Zero-range trimers of one atom each of ¹⁷⁴Yb, ⁸⁷Rb and ²³Na

One atom each of ¹⁷⁴Yb, ⁸⁷Rb and ²³Na are at rest in the continuum, with orbital angular momentum L = 0. Units are such that ħ²/2m = 23/174, 23/87 and 1. The ¹⁷⁴Yb–²³Na and ⁸⁷Rb–²³Na pairs alone have zero-range s-wave forces, which act only while the third particle's wave number q is below Λ = 1. The scattering length is a₁ = −20, −200, −1000, ∞, 1000, 300 or 20 for the first, with a₂ = ∞. Enclose the trimers' energies E = −B.

Bounds and ranges are rounded outwards (lower ends down, upper ends up), with λ and each entry of Schur's maximum rounded up. Percentage excesses and successive ratios come from the printed bounds.

Counting levels. Below the dimer threshold, the number of levels under −B equals the number of eigenvalues above 1 of the Skorniakov–Ter-Martirosian kernel K(q, q′) on 0 < q < Λ (Birman–Schwinger). With k = ħ²/2m, a pair ij and its spectator l have kinetic energy κp² + νq², where κ = kᵢ + kⱼ and ν = kₗ + kᵢkⱼ/κ, and d(q) is the pair's inverse scattering amplitude. Passing a particle k from a pair κ to a pair κ′ contributes w/(π sin φ) times the Legendre function Q₀(z) = artanh(1/z), where sin φ = k/√(κκ′) and w counts the exchanges:
¹⁷⁴Yb–²³Na has κ = 197/174 and ν ≈ 0.3811, so d₁(q) = √(0.3366q² + (174/197)B) − 1/a₁;
⁸⁷Rb–²³Na has κ = 110/87 and ν ≈ 0.3413, so d₂(q) = √(0.2699q² + (87/110)B) − 1/a₂;
w = 1 and sin φ ≈ 0.8358 give K₁₂ ≈ 0.3808 Q₀[((110/87)q² + (197/174)q′² + B)/(2qq′)]/√(d₁(q) d₂(q′)).
K is symmetric, and its other blocks vanish. These decimals are rounded, and everything is calculated from the unrounded κ, ν and sin φ.

Scale invariance. At B = 1/a = 0 and without the cut-off, each block multiplies q^(is − 1/2) by 2w sinh(φs)/[s sin 2φ cosh(πs/2)], with q measured in units of √κ. At s = 0 these form the matrix [0, 2.1566; 2.1566, 0], whose top eigenvalue is at most λ = 2.157. It falls to 1 at s₀ ∈ [1.00595, 1.00596], so when every a is infinite there is an Efimov tower, with energy ratios tending to exp(2π/s₀) ≈ 516. Since Q₀ is positive and falls as B grows, Schur's test rules out levels below −B if d(q) ≥ λq√(ν/κ) for all q < Λ. Take a₁ = ∞. The worst q is Λ, so B ≤ max of κ(λΛ√(ν/κ) + 1/a)² − νΛ², that is of 1.40 and 1.25.

Sharper tests. A trace of K² or K⁴ below 1 also excludes levels. For two-sided bounds, K is interpolated at n Gauss points on each of about 7 panels (more at shallower depths). Analyticity bounds the error in the Hilbert–Schmidt norm by a δ ∝ 3⁻ⁿ, and no eigenvalue moves by more. For the lowest level:
test | B ≥ | B ≤ | its excess over the best lower bound | time
Schur's test | – | 1.40 | 9862% | <0.01 s
tr K² < 1 | – | 0.0570 | 306% | 0.08 s
tr K⁴ < 1 | – | 0.0302 | 115% | 0.08 s
n = 7, δ ≈ 0.19 | 0.00052 | 0.045 | 220% | 0.2 s
n = 10, δ ≈ 0.0071 | 0.0134 | 0.0148 | 5.3% | 0.1 s
n = 14, δ ≈ 8.7×10⁻⁵ | 0.01404 | 0.01407 | 0.11% | 0.2 s
n = 19, δ ≈ 3.6×10⁻⁷ | 0.01405401 | 0.01405412 | 0.00078% | 0.2 s
At that level K's largest eigenvalues in size are about −1.000, 1.000, 0.277, −0.277 and −0.086; all but the 1 are slack in the traces. As the depth below threshold shrinks, the three highest eigenvalues rise (uncertified; the trace runs over all, unrounded):
depth | first | second | third | tr K²
1 | 0.1185 | 0.00386 | 0.00018 | 0.02813
0.1 | 0.5600 | 0.0846 | 0.0164 | 0.6420
0.01 | 1.065 | 0.3171 | 0.1045 | 2.494
0.001 | 1.407 | 0.6019 | 0.2576 | 4.852
0.0001 | 1.621 | 0.8667 | 0.4390 | 7.299
1×10⁻⁶ | 1.852 | 1.271 | 0.7991 | 12.22
1×10⁻⁸ | 1.963 | 1.532 | 1.098 | 17.15

The spectrum, with n = 19 (14 for the last column) and up to five levels. Depths are measured from the threshold.
a₁ | threshold B | depths of the levels | any other is shallower than
−20 | 0 | [0.007692, 0.007693] | 4×10⁻¹⁰
−200 | 0 | [0.01332, 0.01333]; [3.626×10⁻⁶, 3.627×10⁻⁶] | 4×10⁻¹⁰
−1000 | 0 | [0.01390, 0.01391]; [2.030×10⁻⁵, 2.031×10⁻⁵] | 4×10⁻¹⁰
∞ | 0 | [0.014054, 0.014055]; [2.6719×10⁻⁵, 2.6721×10⁻⁵]; [5.1784×10⁻⁸, 5.1789×10⁻⁸] | 4×10⁻¹⁰
1000 | 1.132×10⁻⁶ | [0.01420, 0.01421]; [3.300×10⁻⁵, 3.301×10⁻⁵]; [3.505×10⁻⁹, 3.508×10⁻⁹] | 4×10⁻¹⁰
300 | 1.258×10⁻⁵ | [0.01454, 0.01455]; [4.308×10⁻⁵, 4.309×10⁻⁵] | 1×10⁻⁹
20 | 0.002830 | [0.01986, 0.01987] | 3×10⁻⁷
At a = ∞ successive ratios lie in [525.9, 526.1] and [515.9, 516.1], against the limit of about 516.